Be₃He¹³⁺ as an irregular cluster: a two-sided bound from Temple's inequality, with the next level bounded by Sturmians

An electron moves around these fixed nuclei, with positions (x, y, z) in bohr:
  1: charge 2 at (−0.26, 0.12, −0.28)
  2: charge 4 at (−0.23, 0.09, 0.19)
  3: charge 4 at (0.01, −0.28, −0.08)
  4: charge 4 at (0.25, 0.19, −0.06)
E is the ground-state energy. In atomic units, without the constant repulsion between the nuclei, H = −∇²/2 + V, where V is the sum over the nuclei of −(charge)/(distance from the nucleus). Write Δ for ∇².
A variational calculation with many Gaussians gives E ≈ −30.933 (computed). It guides the search, but the proof does not rely on it. The task is to bound E from both sides, without a basis set. Proved bounds are rounded outwards at each step, and the window comes from the printed bounds.

Let E₁ be the next level. On these states (H − E)(H − E₁) ≥ 0, as no level lies between. For a trial state with mean ⟨H⟩ < E₁ and variance σ² = ⟨H²⟩ − ⟨H⟩², that gives
  ⟨H⟩ − σ²/(E₁ − ⟨H⟩) ≤ E ≤ ⟨H⟩ (Temple's inequality).
E₁ may be replaced by a proved lower bound that is still above ⟨H⟩, but not by a variational estimate, which is too high. So first bound E₁ from below.

Let T = (k² − ∇²)/2. By the Birman–Schwinger principle, H has as many levels below −k²/2 as −kT⁻¹V has eigenvalues above k. For one nucleus of charge Z, that operator's eigenvalues are Z/n, and its eigenfunctions are the Sturmians of shell n, which are hydrogen-like orbitals that all have the exponent k. Keep the shells n ≤ N on each nucleus, and raise its other eigenvalues to Z/(N + 1). In the inner product ⟨f|T|g⟩, that gives
  −kT⁻¹V ≤ C + F,
where the number C is the sum of Z/(N + 1) over the nuclei, and F is the sum of Z(1/n − 1/(N + 1)) times the projection on each shell that is kept. F has finite rank, so its eigenvalues are those of a small matrix of the Sturmians' overlaps. These are polynomials times exponentials, such as (1 + kR) exp(−kR) for two 1s Sturmians a distance R apart. If C plus F's second largest eigenvalue on these states is at most k, then E₁ ≥ −k²/2. Here are the smallest such k, rounded up, as shells are added:
  N | size of the matrix | C | k | F's two largest eigenvalues | −k²/2, rounded down
  1 | 4 | 7.000 | 8.92 | 2.217, 1.915 | −39.8
  2 | 20 | 4.667 | 7.23 | 3.766, 2.562 | −26.2
  3 | 56 | 3.500 | 6.75 | 5.054, 3.250 | −22.8
At k = 6.75, the condition was verified in interval arithmetic, which proves E₁ ≥ −22.8.

Terms that are alike share a coefficient, and are written as sums:
  Σ is over all the nuclei
  Σ_A is over nucleus 1
  Σ_B is over nucleus 2
  Σ_C is over nucleus 3
  Σ_D is over nucleus 4
  Σ_K is over the pair (1, 2), 0.47 apart
  Σ_L is over the pair (1, 3), 0.52 apart
  Σ_M is over the pair (2, 3), 0.52 apart
  Σ_N is over the pair (1, 4), 0.56 apart
  Σ_O is over the pair (2, 4), 0.55 apart
  Σ_P is over the pair (3, 4), 0.53 apart
Inside a sum, a is the electron's distance from the first nucleus and b from the second. So |∇a| = 1 and Δa = 2/a, and c = ∇a·∇b is the cosine of the angle between the directions to the two nuclei. Also r² = x² + y² + z².

Now take ψ = P, with P a combination of Slater-like functions, so that Hψ = VP − ΔP/2. The variance is the mean square of Hψ/ψ − ⟨H⟩, the deviation of the local energy. The tables of regions show where that is large, but do not steer the search. Each round scans a fixed list of functions, with exponents and constants sized from the variational calculation, skipping any that are nearly combinations of those in use. Of the candidates that do not raise ⟨H⟩ too far, it keeps the one that gives the least σ². The others shown are sampled afterwards, favouring a low σ² or ⟨H⟩ but leaving out near-ties with the one kept. These rounds are only computed, and the last state is then treated rigorously.

Using the computed E, draw an exponent at random near 0.9√(−2E), and round it. Start with equal orbitals on all the nuclei, P = Σ(exp(−7.2a)).
Then ⟨H⟩ ≈ −27.4 and σ² ≈ 460. Temple's correction is about 460/4.6 ≈ 100.

Round 1. The variance comes from these regions:
  region | probability | share of σ² | mean deviation there
  within 0.2 of nucleus 1 | 12% | 48% | 20
  within 0.2 of nucleus 2 | 12% | 13% | 5
  within 0.2 of nucleus 3 | 12% | 14% | 5
  within 0.2 of nucleus 4 | 11% | 14% | 7
  in between | 51% | 11% | −9
  over 0.5 from every nucleus | 2% | under 0.5% | −5
Some of the candidates have these Laplacians:
  f = Σ_M(exp(−3.6a − 3.6b)), Δf = Σ_M((−7.2/a − 7.2/b + 25.92(1 + c)) exp(−3.6a − 3.6b)).
  f = Σ_C(exp(−7.2a)/(0.3 + a)), Δf = Σ_C((−14.4/(a(0.3 + a)) + 51.84/(0.3 + a) − 2/(a(0.3 + a)²) + 14.4/(0.3 + a)² + 2/(0.3 + a)³) exp(−7.2a)).
  f = Σ_P(ab exp(−5a − 5b)), Δf = Σ_P((2a/b + 2b/a − 10a(2 + c) − 10b(2 + c) + 2c + 50ab(1 + c)) exp(−5a − 5b)).
  f = Σ_M((a + b) exp(−3.6a − 3.6b)), Δf = Σ_M((2/a − 7.2(a + b)/a + 2/b − 7.2(a + b)/b − 14.4(1 + c) + 25.92(1 + c)(a + b)) exp(−3.6a − 3.6b)).
With the coefficients that minimize σ² for each of the 90 candidates, the results include:
  function | its coefficient | ⟨H⟩ | σ²
  Σ_M(exp(−3.6a − 3.6b)) | 27 | −29.39 | 36.0
  Σ_C(exp(−7.2a)/(0.3 + a)) | −0.091 | −27.33 | 441
  Σ_P(ab exp(−5a − 5b)) | 130 | −29.75 | 102
  Σ_M((a + b) exp(−3.6a − 3.6b)) | 24 | −29.91 | 24.7
Keep Σ_M((a + b) exp(−3.6a − 3.6b)). Rounded, P = Σ(exp(−7.2a)) + 24 Σ_M((a + b) exp(−3.6a − 3.6b)).
Then ⟨H⟩ ≈ −29.9 and σ² ≈ 25. Temple's correction is about 25/7.1 ≈ 3.5.

Round 2. The variance comes from these regions:
  region | probability | share of σ² | mean deviation there
  within 0.2 of nucleus 1 | 4% | 23% | 3
  within 0.2 of nucleus 2 | 12% | 12% | −2.6
  within 0.2 of nucleus 3 | 12% | 11% | −2.4
  within 0.2 of nucleus 4 | 3% | 10% | −8
  in between | 64% | 39% | 0.8
  over 0.5 from every nucleus | 5% | 5% | 4.6
Some of the candidates have these Laplacians:
  f = Σ_M(exp(−1.44a − 5.76b)), Δf = Σ_M((−2.88/a − 11.52/b + 2.0736(17 + 8c)) exp(−1.44a − 5.76b)).
  f = Σ_O(exp(−3.6a − 3.6b)), Δf = Σ_O((−7.2/a − 7.2/b + 25.92(1 + c)) exp(−3.6a − 3.6b)).
  f = Σ_B(a exp(−7.2a)), Δf = Σ_B((2/a − 28.8 + 51.84a) exp(−7.2a)).
  f = Σ_K((a − b) exp(−7.2a)), Δf = Σ_K((2/a − 14.4(a − b)/a − 2/b + 14.4(c − 1) + 51.84(a − b)) exp(−7.2a)).
  f = Σ_B(a exp(−20a)), Δf = Σ_B((2/a − 80 + 400a) exp(−20a)).
  f = Σ_B(exp(−7.2a)/(0.3 + a)), Δf = Σ_B((−14.4/(a(0.3 + a)) + 51.84/(0.3 + a) − 2/(a(0.3 + a)²) + 14.4/(0.3 + a)² + 2/(0.3 + a)³) exp(−7.2a)).
With the coefficients that minimize σ² for each of the 89 candidates, the results include:
  function | its coefficient | ⟨H⟩ | σ²
  Σ_M(exp(−1.44a − 5.76b)) | 3.4 | −29.85 | 20.0
  Σ_O(exp(−3.6a − 3.6b)) | 11 | −30.48 | 14.7
  Σ_B(a exp(−7.2a)) | −2.8 | −29.88 | 23.2
  Σ_K((a − b) exp(−7.2a)) | 1.3 | −30.13 | 15.1
  Σ_B(a exp(−20a)) | no gain (meaning under about 1%)
  Σ_B(exp(−7.2a)/(0.3 + a)) | 0.17 | −29.88 | 22.1
Keep Σ_O(exp(−3.6a − 3.6b)). Rounded, P = Σ(exp(−7.2a)) + 20 Σ_M((a + b) exp(−3.6a − 3.6b)) + 10 Σ_O(exp(−3.6a − 3.6b)).
Then ⟨H⟩ ≈ −30.5 and σ² ≈ 15. Temple's correction is about 15/7.7 ≈ 1.9.

Round 3. The variance comes from these regions:
  region | probability | share of σ² | mean deviation there
  within 0.2 of nucleus 1 | 4% | 22% | 1
  within 0.2 of nucleus 2 | 13% | 9% | −0.6
  within 0.2 of nucleus 3 | 8% | 23% | −5
  within 0.2 of nucleus 4 | 7% | 5% | −1.6
  in between | 64% | 37% | 0.6
  over 0.5 from every nucleus | 4% | 4% | 3.6
Some of the candidates have these Laplacians:
  f = Σ_O(exp(−1.44a − 5.76b)), Δf = Σ_O((−2.88/a − 11.52/b + 2.0736(17 + 8c)) exp(−1.44a − 5.76b)).
  f = Σ_M(b exp(−7.2a)), Δf = Σ_M((2/b − 14.4b/a + 51.84b − 14.4c) exp(−7.2a)).
  f = Σ_P(exp(−5a − 5b)), Δf = Σ_P((−10/a − 10/b + 50 + 50c) exp(−5a − 5b)).
  f = x² exp(−7.2√(0.3 + r²))/(0.3 + r²), Δf = (2/(0.3 + r²) − 50.4x²/((0.3 + r²)√(0.3 + r²)) − 14x²/(0.3 + r²)² + 51.84r²x²/(0.3 + r²)² + 36r²x²/((0.3 + r²)²√(0.3 + r²)) + 8r²x²/(0.3 + r²)³) exp(−7.2√(0.3 + r²)).
  f = Σ_L((a² − b²) exp(−10a)), Δf = Σ_L((−60a + 20b²/a + 100a² − 100b² + 40bc) exp(−10a)).
  f = Σ_N((a − b) exp(−7.2a)), Δf = Σ_N((2/a − 14.4(a − b)/a − 2/b + 14.4(c − 1) + 51.84(a − b)) exp(−7.2a)).
With the coefficients that minimize σ² for each of the 88 candidates, the results include:
  function | its coefficient | ⟨H⟩ | σ²
  Σ_O(exp(−1.44a − 5.76b)) | no gain
  Σ_M(b exp(−7.2a)) | 1.1 | −30.41 | 13.9
  Σ_P(exp(−5a − 5b)) | 11 | −30.68 | 10.7
  x² exp(−7.2√(0.3 + r²))/(0.3 + r²) | 24 | −30.48 | 14.6
  Σ_L((a² − b²) exp(−10a)) | 1.9 | −30.56 | 9.26
  Σ_N((a − b) exp(−7.2a)) | 1.0 | −30.57 | 8.73
Keep Σ_N((a − b) exp(−7.2a)). Rounded, P = Σ(exp(−7.2a)) + 13 Σ_M((a + b) exp(−3.6a − 3.6b)) + 6 Σ_O(exp(−3.6a − 3.6b)) + Σ_N((a − b) exp(−7.2a)).
Then ⟨H⟩ ≈ −30.6 and σ² ≈ 8.8. Temple's correction is about 8.8/7.8 ≈ 1.1.

Round 4. The variance comes from these regions:
  region | probability | share of σ² | mean deviation there
  within 0.2 of nucleus 1 | 3% | 2% | −1.4
  within 0.2 of nucleus 2 | 14% | 5% | 0.2
  within 0.2 of nucleus 3 | 9% | 18% | −3.0
  within 0.2 of nucleus 4 | 7% | 14% | −0.5
  in between | 63% | 54% | 0.3
  over 0.5 from every nucleus | 4% | 7% | 3.4
Some of the candidates have these Laplacians:
  f = Σ_B(a³ exp(−7.2a)), Δf = Σ_B((12a − 57.6a² + 51.84a³) exp(−7.2a)).
  f = Σ_L(exp(−7.2a)/(1 + b)), Δf = Σ_L((−14.4/(a(1 + b)) + 51.84/(1 + b) − 2/(b(1 + b)²) + 14.4c/(1 + b)² + 2/(1 + b)³) exp(−7.2a)).
  f = Σ_D(a exp(−7.2a)), Δf = Σ_D((2/a − 28.8 + 51.84a) exp(−7.2a)).
  f = z exp(−7.2√(0.3 + r²))/(0.3 + r²), Δf = (−36z/((0.3 + r²)√(0.3 + r²)) − 10z/(0.3 + r²)² + 51.84r²z/(0.3 + r²)² + 36r²z/((0.3 + r²)²√(0.3 + r²)) + 8r²z/(0.3 + r²)³) exp(−7.2√(0.3 + r²)).
With the coefficients that minimize σ² for each of the 87 candidates, the results include:
  function | its coefficient | ⟨H⟩ | σ²
  Σ_B(a³ exp(−7.2a)) | −7.1 | −30.59 | 8.48
  Σ_L(exp(−7.2a)/(1 + b)) | 0.58 | −30.60 | 8.54
  Σ_M(exp(−3.6a − 3.6b)) | 4.3 | −30.60 | 6.49
  Σ_D(a exp(−7.2a)) | 1.8 | −30.62 | 7.10
  z exp(−7.2√(0.3 + r²))/(0.3 + r²) | −23 | −30.72 | 6.74
Keep Σ_M(exp(−3.6a − 3.6b)). Rounded, P = Σ(exp(−7.2a)) + 10 Σ_M((a + b) exp(−3.6a − 3.6b)) + 6 Σ_O(exp(−3.6a − 3.6b)) + Σ_N((a − b) exp(−7.2a)) + 4 Σ_M(exp(−3.6a − 3.6b)).
Then ⟨H⟩ ≈ −30.61 and σ² ≈ 6.5. Temple's correction is about 6.5/7.8 ≈ 0.83.

Round 5. The variance comes from these regions:
  region | probability | share of σ² | mean deviation there
  within 0.2 of nucleus 1 | 3% | 4% | −2.3
  within 0.2 of nucleus 2 | 15% | 7% | 1.0
  within 0.2 of nucleus 3 | 10% | 9% | −1.5
  within 0.2 of nucleus 4 | 6% | 17% | −1.3
  in between | 63% | 59% | 0.1
  over 0.5 from every nucleus | 3% | 4% | 2.5
Some of the candidates have these Laplacians:
  f = Σ_N(ab exp(−5a − 5b)), Δf = Σ_N((2a/b + 2b/a − 10a(2 + c) − 10b(2 + c) + 2c + 50ab(1 + c)) exp(−5a − 5b)).
  f = Σ_M(exp(−7.2b)/(1 + a)), Δf = Σ_M((−14.4/(b(1 + a)) + 51.84/(1 + a) − 2/(a(1 + a)²) + 14.4c/(1 + a)² + 2/(1 + a)³) exp(−7.2b)).
  f = Σ_M(ab exp(−3.6a − 3.6b)), Δf = Σ_M((2a/b + 2b/a − 7.2a(2 + c) − 7.2b(2 + c) + 2c + 25.92ab(1 + c)) exp(−3.6a − 3.6b)).
  f = Σ_A(a² exp(−7.2a)), Δf = Σ_A((6 − 43.2a + 51.84a²) exp(−7.2a)).
With the coefficients that minimize σ² for each of the 86 candidates, the results include:
  function | its coefficient | ⟨H⟩ | σ²
  Σ_N(ab exp(−5a − 5b)) | 44 | −30.72 | 4.67
  Σ_M(exp(−7.2b)/(1 + a)) | 0.33 | −30.60 | 6.32
  Σ_M(ab exp(−3.6a − 3.6b)) | −12 | −30.58 | 6.30
  Σ_A(a² exp(−7.2a)) | no gain
  z exp(−7.2√(0.3 + r²))/(0.3 + r²) | −29 | −30.77 | 4.08
Keep z exp(−7.2√(0.3 + r²))/(0.3 + r²). Rounded, P = Σ(exp(−7.2a)) + 10 Σ_M((a + b) exp(−3.6a − 3.6b)) + 7 Σ_O(exp(−3.6a − 3.6b)) + 0.9 Σ_N((a − b) exp(−7.2a)) + 5 Σ_M(exp(−3.6a − 3.6b)) − 30z exp(−7.2√(0.3 + r²))/(0.3 + r²).
Then ⟨H⟩ ≈ −30.78 and σ² ≈ 4.1. Temple's correction is about 4.1/8.0 ≈ 0.51.

Round 6. The variance comes from these regions:
  region | probability | share of σ² | mean deviation there
  within 0.2 of nucleus 1 | 4% | 3% | −0.8
  within 0.2 of nucleus 2 | 13% | 17% | 1.2
  within 0.2 of nucleus 3 | 10% | 12% | −1.2
  within 0.2 of nucleus 4 | 7% | 16% | −1.1
  in between | 63% | 47% | within ±0.05
  over 0.5 from every nucleus | 3% | 5% | 2.0
Some of the candidates have these Laplacians:
  f = Σ_N(exp(−5.76a − 1.44b)), Δf = Σ_N((−11.52/a − 2.88/b + 2.0736(17 + 8c)) exp(−5.76a − 1.44b)).
  f = Σ_A(exp(−7.2a)), Δf = Σ_A((51.84 − 14.4/a) exp(−7.2a)).
  f = Σ_P(exp(−7.2a)/(0.3 + b)), Δf = Σ_P((−14.4/(a(0.3 + b)) + 51.84/(0.3 + b) − 2/(b(0.3 + b)²) + 14.4c/(0.3 + b)² + 2/(0.3 + b)³) exp(−7.2a)).
With the coefficients that minimize σ² for each of the 85 candidates, the results include:
  function | its coefficient | ⟨H⟩ | σ²
  Σ_N(exp(−5.76a − 1.44b)) | 0.34 | −30.774 | 4.04
  Σ_P(exp(−5a − 5b)) | 5.2 | −30.843 | 2.75
  Σ_A(exp(−7.2a)) | no gain
  Σ_P(exp(−7.2a)/(0.3 + b)) | 0.49 | −30.796 | 3.22
Keep Σ_P(exp(−5a − 5b)). Rounded, P = Σ(exp(−7.2a)) + 12 Σ_M((a + b) exp(−3.6a − 3.6b)) + 8 Σ_O(exp(−3.6a − 3.6b)) + 0.8 Σ_N((a − b) exp(−7.2a)) + 5 Σ_M(exp(−3.6a − 3.6b)) − 30z exp(−7.2√(0.3 + r²))/(0.3 + r²) + 5 Σ_P(exp(−5a − 5b)).
Then ⟨H⟩ ≈ −30.84 and σ² ≈ 2.8. Temple's correction is about 2.8/8.0 ≈ 0.35.

Round 7. The variance comes from these regions:
  region | probability | share of σ² | mean deviation there
  within 0.2 of nucleus 1 | 4% | 6% | −1.4
  within 0.2 of nucleus 2 | 12% | 9% | 0.4
  within 0.2 of nucleus 3 | 11% | 9% | −0.9
  within 0.2 of nucleus 4 | 7% | 19% | −0.3
  in between | 63% | 49% | 0.1
  over 0.5 from every nucleus | 3% | 8% | 2.0
Some of the candidates have these Laplacians:
  f = Σ_N(exp(−7.2a)/(1 + b)), Δf = Σ_N((−14.4/(a(1 + b)) + 51.84/(1 + b) − 2/(b(1 + b)²) + 14.4c/(1 + b)² + 2/(1 + b)³) exp(−7.2a)).
  f = Σ_M(exp(−5.76a − 1.44b)), Δf = Σ_M((−11.52/a − 2.88/b + 2.0736(17 + 8c)) exp(−5.76a − 1.44b)).
With the coefficients that minimize σ² for each of the 84 candidates, the results include:
  function | its coefficient | ⟨H⟩ | σ²
  Σ_N(exp(−7.2a)/(1 + b)) | 0.55 | −30.848 | 2.65
  Σ_P(ab exp(−5a − 5b)) | 33 | −30.878 | 2.12
  Σ_M(exp(−5.76a − 1.44b)) | −0.51 | −30.852 | 2.67
  Σ_D(a exp(−7.2a)) | 1.8 | −30.872 | 1.93
  Σ_M(ab exp(−3.6a − 3.6b)) | −12 | −30.834 | 2.63
Keep Σ_D(a exp(−7.2a)). Rounded, P = Σ(exp(−7.2a)) + 10 Σ_M((a + b) exp(−3.6a − 3.6b)) + 6 Σ_O(exp(−3.6a − 3.6b)) + 0.9 Σ_N((a − b) exp(−7.2a)) + 4 Σ_M(exp(−3.6a − 3.6b)) − 20z exp(−7.2√(0.3 + r²))/(0.3 + r²) + 5 Σ_P(exp(−5a − 5b)) + 2 Σ_D(a exp(−7.2a)).
Then ⟨H⟩ ≈ −30.87 and σ² ≈ 2.0. Temple's correction is about 2.0/8.1 ≈ 0.25.
One more round still finds a gain, but only seven rounds were planned, so stop here.

For the last state kept, integration with interval arithmetic on boxes, with separate bounds at the nuclei and far away, gives −30.884 ≤ ⟨H⟩ ≤ −30.859 and σ² ≤ 1.99. Temple's correction is at most 1.99/8.05 ≤ 0.248, which proves −31.132 ≤ E ≤ −30.859, a window of 0.27.